The Neumann gap of a polyomino of 23 squares

· · · · A · ·
· · · B C D E
F · · G H · ·
I J K L · · ·
· M N O P Q ·
R S · · T U ·
· · · V W · ·

With ∂ψ/∂n = 0 on the boundary of these 23 unit squares, the continuum −∇² has λ₁ = 0. Bound λ₂. Refine the bounds with high-order elements.

Bounds are rounded outwards (lower ones down, upper ones up). Widths come from the printed bounds.

Let m be the mean of ψ on a square. Over adjacent pairs, Σ(m − m′)² ≤ ∫|∇ψ|², and the variance within the squares is at most ∫|∇ψ|²/π². Adding the variances between and within them gives 1/λ₂ ≤ 1/a + 1/π², where a is the gap of the squares' graph Laplacian.

Dropping CH, MN, NO and TU leaves a tree. Join every pair of squares by its path. By Cauchy–Schwarz, 23/a is at most the largest total length of the paths through one link.

link | smaller side | sizes | each side's summed distances to it | total length
KL | FIJKMNRS | 8, 15 | 16, 43 | 8×15 + 15×16 + 8×43 = 704
LO | OPQTUVW | 7, 16 | 15, 45 | 7×16 + 16×15 + 7×45 = 667
GL | ABCDEGH | 7, 16 | 14, 46 | 7×16 + 16×14 + 7×46 = 658
OP | PQTUVW | 6, 17 | 9, 61 | 6×17 + 17×9 + 6×61 = 621
JK | FIJMRS | 6, 17 | 9, 59 | 6×17 + 17×9 + 6×59 = 609
BG | ABCDE | 5, 18 | 8, 63 | 5×18 + 18×8 + 5×63 = 549
BC | ACDE | 4, 19 | 4, 81 | 4×19 + 19×4 + 4×81 = 476
PT | TVW | 3, 20 | 3, 81 | 3×20 + 20×3 + 3×81 = 363
JM | MRS | 3, 20 | 3, 79 | 3×20 + 20×3 + 3×79 = 357
CD | DE | 2, 21 | 1, 101 | 2×21 + 21×1 + 2×101 = 265
TW | VW | 2, 21 | 1, 101 | 2×21 + 21×1 + 2×101 = 265
MS | RS | 2, 21 | 1, 99 | 2×21 + 21×1 + 2×99 = 261
PQ | QU | 2, 21 | 1, 84 | 2×21 + 21×1 + 2×84 = 231
IJ | FI | 2, 21 | 1, 82 | 2×21 + 21×1 + 2×82 = 227
DE | E | 1, 22 | 0, 122 | 22 + 122 = 144
VW | V | 1, 22 | 0, 122 | 22 + 122 = 144
RS | R | 1, 22 | 0, 120 | 22 + 120 = 142
QU | U | 1, 22 | 0, 105 | 22 + 105 = 127
AC | A | 1, 22 | 0, 103 | 22 + 103 = 125
FI | F | 1, 22 | 0, 103 | 22 + 103 = 125
GH | H | 1, 22 | 0, 75 | 22 + 75 = 97
KN | N | 1, 22 | 0, 73 | 22 + 73 = 95

So a ≥ 23/704 and λ₂ ≥ 0.0325. The full Laplacian has the diagonal (1, 2, 4, 2, 1, 1, 3, 2, 2, 3, 3, 3, 3, 3, 3, 3, 2, 1, 2, 3, 2, 1, 2). With 0.0747 taken off it, the pivots are 0.925, 1.93, 2.33, 1.50, 0.257, 0.925, 2.17, 0.073, 0.845, 1.74, 2.35, −4.13, 2.23, 1.88, 2.77, 2.56, 1.54, 0.925, 0.213, 2.43, 0.620, 0.925, 0.00046. Only L's is negative, so a > 0.0747 and λ₂ ≥ 0.0741. From above, try a bilinear ψ with these corner values:

  ·   ·   ·   ·  17  17   ·   ·
  ·   ·   ·  13  15  17  19  20
 −3  −3   ·  11  12  15  19  20
 −3  −3  −2   3   7  12   ·   ·
 −3  −3  −2  −2  −4 −11 −13   ·
 −3  −3  −3  −4  −9 −12 −13   ·
 −3  −3  −3 −16 −15 −14 −13   ·
  ·   ·   · −16 −16 −16   ·   ·

Summed from A to W, ∫|∇ψ|² = (16 + 52 + 76 + 64 + 6 + 0 + 300 + 196 + 0 + 6 + 100 + 426 + 4 + 16 + 156 + 220 + 16 + 0 + 0 + 118 + 10 + 4 + 16)/6 = 901/3, ∫ψ² = (9808 + 5878 + 7870 + 11056 + 13692 + 324 + 2598 + 4858 + 324 + 228 + 64 + 240 + 274 + 280 + 888 + 3022 + 5410 + 324 + 324 + 5680 + 6088 + 8932 + 8380)/36 = 48271/18 and ∫ψ = −3/2. Without its mean, ψ gives λ₂ ≤ 0.112. On triangles of diameter h, Crouzeix–Raviart elements with Liu's correction, and conforming linear ones, give these lower and upper bounds:

h | edges | lower | upper | width/upper | time
1 | 158 | 0.084 | 0.115 | 27% | 8 ms
1/2 | 592 | 0.092 | 0.105 | 12% | 20 ms
1/4 | 2288 | 0.0954 | 0.1003 | 4.9% | 30 ms
1/8 | 8992 | 0.0968 | 0.0988 | 2.0% | 0.3 s (also bounding λ₃ to λ₆)

The finest mesh also proves λ₃ ≥ ρ = 0.134. For a normalized trial state u of energy Λ < ρ and a field σ with div σ = −Λu and σ·n = 0 on the walls, let η² = ∫|σ − ∇u|². Lehmann–Goerisch gives 1/λ₂ ≤ 1/Λ + ρη²/(Λ²(ρ − Λ)).

degree | triangles | η² | lower | upper Λ | width/upper | time
2 | 92 | 0.0039 | 0.087 | 0.101 | 14% | 20 ms
3 | 404, graded | 4.8×10⁻⁵ | 0.09768 | 0.097863 | 0.19% | 40 ms
4 | 716, graded | 1.3×10⁻⁶ | 0.0978238 | 0.0978287 | 0.0050% | 0.1 s